Necessary and sufficient conditions for the triangular well to bind

In the continuum in three dimensions, H = −∇² − g v(r) (ħ = 1, mass ½), with v(r) = 1 − r for r < 1 and v = 0 beyond. For angular momenta ℓ = 0, 1, 2, 3, 4, 5 and 15, bound the coupling at which the first bound state appears.

Bounds and their coefficients are rounded outwards (lower bounds down, sufficient couplings up). The table of lower bounds and the errors come from the printed numbers.

With t = ln r and λ = ℓ + ½, a sector binds exactly when some w(t), which stands for √r times the radial function, has ∫(w′² + λ²w²) dt < g∫q w² dt, where q = r²v. Hölder's inequality and the sharp Sobolev inequality on the line then require g^p I(p) ≥ C(2λ)^(2p−1), with I(p) = ∫q^p dt and C = p^p Γ(p)²/((p − 1)^(p−1) Γ(2p)) (Glaser–Martin–Grosse–Thirring). p = 1 is Bargmann's condition.

I(1) = ∫₀¹ [r − r²] dr = 1/2 − 1/3 = 1/6 ≈ 0.166667, so g ≥ 12λ
I(5/4) ≈ 0.0908072, so g ≥ 17.573λ^(6/5)
I(3/2) ≈ 0.0507937, so g ≥ 18.619λ^(4/3)
I(2) = ∫₀¹ [r³ − 2r⁴ + r⁵] dr = 1/4 − 2/5 + 1/6 = 1/60 ≈ 0.0166667, so g ≥ 17.888λ^(3/2)
I(3) = ∫₀¹ [r⁵ − 3r⁶ + 3r⁷ − r⁸] dr = 1/6 − 3/7 + 3/8 − 1/9 = 1/504 ≈ 0.00198413, so g ≥ 15.366λ^(5/3)
I(4) = ∫₀¹ [r⁷ − 4r⁸ + 6r⁹ − 4r¹⁰ + r¹¹] dr = 1/8 − 4/9 + 3/5 − 4/11 + 1/12 = 1/3960 ≈ 0.000252525, so g ≥ 13.611λ^(7/4)
I(6) = ∫₀¹ [r¹¹ − 6r¹² + 15r¹³ − 20r¹⁴ + 15r¹⁵ − 6r¹⁶ + r¹⁷] dr = 1/12 − 6/13 + 15/14 − 4/3 + 15/16 − 6/17 + 1/18 = 1/222768 ≈ 4.48898×10⁻⁶, so g ≥ 11.616λ^(11/6)
p → ∞ is Hardy's bound. q peaks at r ≈ 0.667, where dq/dr = 2r − 3r² vanishes, and q ≤ 4/27 gives g ≥ 27λ²/4.

The resulting lower bounds on g are:
ℓ | p = 1 | 5/4 | 3/2 | 2 | 3 | 4 | 6 | ∞
0 | 6.00 | 7.64 | 7.38 | 6.32 | 4.83 | 4.04 | 3.25 | 1.68
1 | 18.0 | 28.5 | 31.9 | 32.8 | 30.2 | 27.6 | 24.4 | 15.1
2 | 30.0 | 52.7 | 63.1 | 70.7 | 70.7 | 67.6 | 62.3 | 42.1
3 | 42.0 | 79.0 | 98.9 | 117.1 | 123.9 | 121.9 | 115 | 82.6
4 | 54.0 | 106 | 138 | 170 | 188.4 | 189.2 | 183.0 | 136
5 | 66.0 | 135 | 180 | 230 | 263.3 | 268.8 | 264.4 | 204
15 | 186 | 471 | 719 | 1091 | 1480 | 1648 | 1767 | 1621

As v never rises, the s wave also needs √g ∫√v dr ≥ π/2 (Calogero–Cohn), and ∫√v dr ≈ 0.666667 gives g ≥ 5.55. Martin's s-wave condition is g² ∫v dr ∫r²v dr ≥ 1. Here ∫v dr = 1 − 1/2 = 1/2 = 0.5 and ∫r²v dr = 1/3 − 1/4 = 1/12 ≈ 0.0833333, so g ≥ 4.89.

Any trial w gives a sufficient coupling, the left side's integral over the right's. Calogero's has a kink at r = R, and the Sobolev optimizers are smooth.
ℓ = 0: √min(r/R, R/r) with R = 0.54 gives 1/0.11497, or 8.70. √sech(ln(r/0.48)) gives (3π/8)/0.147667, or 7.98.
ℓ = 1: min(r/R, R/r)^(3/2) with R = 0.58 gives 3/0.069767, or 43.1. sech(3 ln(r/0.53)/2) gives 4/0.116778, or 34.26.
ℓ = 2: min(r/R, R/r)^(5/2) with R = 0.61 gives 5/0.049404, or 101.3. sech(5 ln(r/0.57)/2) gives (20/3)/0.0894096, or 74.57.
ℓ = 3: min(r/R, R/r)^(7/2) with R = 0.63 gives 7/0.037933, or 185. sech²(7 ln(r/0.58)/4) gives (56/5)/0.0879449, or 127.36.
ℓ = 4: min(r/R, R/r)^(9/2) with R = 0.63 gives 9/0.030642, or 294. sech²(9 ln(r/0.6)/4) gives (72/5)/0.0741068, or 194.4.
ℓ = 5: min(r/R, R/r)^(11/2) with R = 0.64 gives 11/0.025629, or 430. sech³(11 ln(r/0.6)/6) gives (704/35)/0.0734546, or 273.9.
ℓ = 15: min(r/R, R/r)^(31/2) with R = 0.66 gives 31/0.0094972, or 3265. sech⁸(31 ln(r/0.64)/16) gives (1015808/12155)/0.0461487, or 1811.0.

A validated node count gives the true thresholds, and relative errors are measured from the middle of its interval. The table has them for the better upper bound and for the best finite p above. Its last columns share out the latter's loss, unless that is negligible, between the two inequalities, in the true state (uncertified).
ℓ | between | upper bound's error | p | its error | Hölder's share | Sobolev's
0 | 7.837 and 7.838 | 1.8% | 5/4 | 2.5% | 85% | 15%
1 | 33.967 and 33.968 | 0.86% | 2 | 3.4% | 82% | 18%
2 | 73.574 and 73.575 | 1.4% | 3 | 3.9% | 72% | 28%
3 | 126.525 and 126.526 | 0.66% | 3 | 2.1% | 78% | 22%
4 | 192.81 and 192.82 | 0.82% | 4 | 1.9% | 70% | 30%
5 | 272.45 and 272.46 | 0.53% | 4 | 1.3% | 74% | 26%
15 | 1808.10 and 1808.11 | 0.16% | 6 | 2.3% | 59% | 41%